Lowest level of a quantum-well structure with 100 meV barriers

In this cross-section the outer rectangles reach to infinity. The inner columns are 4, 4 and 6 nm wide, and the inner rows, from the top, 6, 8 and 5 nm high.

  1   [2]   3   [4]   5
  6   [7]  [8]  [9]  10
[11] [12] [13] [14]  15
 16  [17] [18] [19]  20
 21   22  [23] [24]  25

Brackets mark the well material, with V = 0 and effective mass m = 0.35. Elsewhere V = 100 meV and m = 0.4. Bound the lowest level E of −∇·c∇ + V in the plane, where c = (38.1/m) meV·nm², and its binding energy below the continuum of the quantum wells. Then bound the probabilities of some well-occupied rectangles.

Bounds, including those on the binding energy and probabilities, are rounded outwards (lower ones down, upper ones up). Gaps, binding energies and the probabilities' ranges come from the printed bounds.

In meV and nm, c = 108.9 in the well and 95.25 outside. Motion along any one column or row costs at least that line's one-dimensional lowest level ε.

line | well widths | ε ≥
column 1, 6, 11, 16, 21 | 8 nm | 10.2
column 2, 7, 12, 17, 22 | unbounded | 0
column 3, 8, 13, 18, 23 | unbounded | 0
column 4, 9, 14, 19, 24 | unbounded | 0
column 5, 10, 15, 20, 25 | no well | 100
row 1, 2, 3, 4, 5 | 4 nm and 6 nm | 15.6
row 6, 7, 8, 9, 10 | 14 nm | 4
row 11, 12, 13, 14, 15 | unbounded | 0
row 16, 17, 18, 19, 20 | 14 nm | 4
row 21, 22, 23, 24, 25 | 10 nm | 7.1

The outermost lines put the continuum's edge between 7.1588 and 7.1589. With ε as the potential along the other axis, and the smaller c throughout, the adiabatic bound is E ≥ 2.8 by columns and 2.8 by rows. Hard walls around a 14×19 nm rectangle give E ≤ 108.9×557π²/70756 ≤ 8.5, too high to show binding.

Hersch's method gives each shared border its own number p, and adds p∫ψ² over that border to the energy on one side and −p∫ψ² on the other, which changes nothing in total. Each rectangle then separates into intervals with these Robin coefficients at their ends (c∂ψ/∂n + pψ = 0), and E is at least the lowest rectangle's level. The table gives each interval's two coefficients and its ground state, with rounded constants and coordinates measured within the rectangle, and adds up the exact levels, each rounded down.

rectangle | x ends: ground state | y ends: ground state | level ≥
1 | (open, −95.1): exp(0.998x) | (−1.7, open): exp(−0.0178y) | 100 − 95.0 − 0.1 = 4.9
2 | (95.1, 40.7): sin(0.448x + 0.47) | (−42.9, open): exp(−0.394y) | 21.8 − 17.0 = 4.8
3 | (−40.7, −47.5): cosh(0.573x − 0.96) | (−77.9, open): exp(−0.818y) | 100 − 31.4 − 63.8 = 4.8
4 | (47.5, 93.7): sin(0.348(6−x) + 0.38) | (−30, open): exp(−0.276y) | 13.1 − 8.3 = 4.8
5 | (−93.7, open): exp(−0.984x) | (−16.5, open): exp(−0.173y) | 100 − 92.2 − 2.9 = 4.9
6 | (open, −67.5): exp(0.709x) | (−67, 1.7): cosh(0.704(6−y) + 0.025) | 100 − 47.9 − 47.2 = 4.9
7 | (67.5, −7.3): sin(0.233x + 0.36) | (−15.4, 42.9): sinh(0.0956(6−y) + 0.25) | 5.8 − 1.0 = 4.8
8 | (7.3, 4.1): cos(0.158x − 0.40) | (−9, 77.9): sin(0.141(6−y) + 0.19) | 2.7 + 2.1 = 4.8
9 | (−4.1, 95.2): sin(0.193(6−x) + 0.22) | (−8.7, 30): sin(0.0870(6−y) + 0.31) | 4.0 + 0.8 = 4.8
10 | (−95.2, open): exp(−0.999x) | (−7.4, 16.5): sin(0.0455(6−y) + 0.26) | 100 − 95.2 + 0.1 = 4.9
11 | (open, −20.6): exp(0.189x) | (67.1, 67): sin(0.285y + 0.43) | −3.9 + 8.8 = 4.9
12 | (20.6, −6.6): cos(0.133x − 0.96) | (12.6, 15.4): cos(0.165y − 0.61) | 1.9 + 2.9 = 4.8
13 | (6.6, 6.4): cos(0.169x − 0.34) | (6.5, 9): cos(0.127y − 0.44) | 3.1 + 1.7 = 4.8
14 | (−6.4, 95.8): sin(0.175(6−x) + 0.20) | (4.9, 8.7): cos(0.119y − 0.36) | 3.3 + 1.5 = 4.8
15 | (−95.8, open): exp(−1.01x) | (3.5, 7.4): cos(0.114y − 0.31) | 100 − 96.4 + 1.2 = 4.8
16 | (open, −67.4): exp(0.708x) | (53.6, −67.1): cosh(0.705y + 1.1) | 100 − 47.7 − 47.3 = 5.0
17 | (67.4, −12.7): sin(0.178x + 0.28) | (60, −12.6): sin(0.116y + 0.21) | 3.4 + 1.4 = 4.8
18 | (12.7, 4): cos(0.188x − 0.56) | (18.2, −6.5): sin(0.0987y + 0.53) | 3.8 + 1.0 = 4.8
19 | (−4, 95.5): sin(0.194(6−x) + 0.22) | (11.9, −4.9): cos(0.0846y − 0.91) | 4.1 + 0.7 = 4.8
20 | (−95.5, open): exp(−1.00x) | (9.1, −3.5): cos(0.0866y − 0.83) | 100 − 95.8 + 0.7 = 4.9
21 | (open, −78.6): exp(0.825x) | (open, −53.6): exp(0.563y) | 100 − 64.9 − 30.2 = 4.9
22 | (78.6, −73.9): sinh(0.776x + 1.7) | (open, −60): exp(0.630y) | 100 − 57.4 − 37.8 = 4.8
23 | (73.9, −3.3): sin(0.270x + 0.38) | (open, −18.2): exp(0.167y) | 7.9 − 3.1 = 4.8
24 | (3.3, 94.7): sin(0.238(6−x) + 0.27) | (open, −11.9): exp(0.109y) | 6.1 − 1.4 = 4.7
25 | (−94.7, open): exp(−0.994x) | (open, −9.1): exp(0.0955y) | 100 − 94.2 − 0.9 = 4.9

Hence E ≥ 4.7, set by rectangle 24. Subdividing tightens this. Each row below uses the optimal p on its grid for the lower bound, and Rayleigh–Ritz with piecewise biquadratic functions for the upper one. Those end in exponential tails.

parts per inner side | per open side | numbers p | lower | upper | gap/binding | time
1 | 1 | 40 | 4.887 | 5.296 | 19% | 9 ms
2 | 2 | 180 | 4.987 | 5.067 | 3.8% | 30 ms
4 | 4 | 760 | 5.027 | 5.049 | 1.0% | 0.1 s
8 | 8 | 3120 | 5.0414 | 5.0468 | 0.26% | 0.6 s
16 | 17 | 13284 | 5.0452 | 5.0467 | 0.071% | 5.6 s

It binds by 2.1121 to 2.1137 meV (the table divides by the first), where the adiabatic bound allows 4.4 and the certificate 2.5.

Add a potential ±v where the ground state has probability P. As a trial state it gives E(±v) ≤ E ± vP, so with E ≤ 5.0467, Hersch's lower bounds on E(+v) and E(−v) confine P.

place | v | E(+v) ≥ | E(−v) ≥ | proved range of P | best trial state
13 | 0.5 | 5.1581 | 4.9215 | 22.2% to 25.1% | 23.7%
14 | 0.5 | 5.1244 | 4.9545 | 15.5% to 18.5% | 17.0%
12 | 0.5 | 5.1121 | 4.9674 | 13.0% to 15.9% | 14.4%
18 | 1 | 5.1218 | 4.9542 | 7.5% to 9.3% | 8.4%
the barrier | 5 | 5.0765 | 5.0039 | 0.5% to 0.9% | 0.7%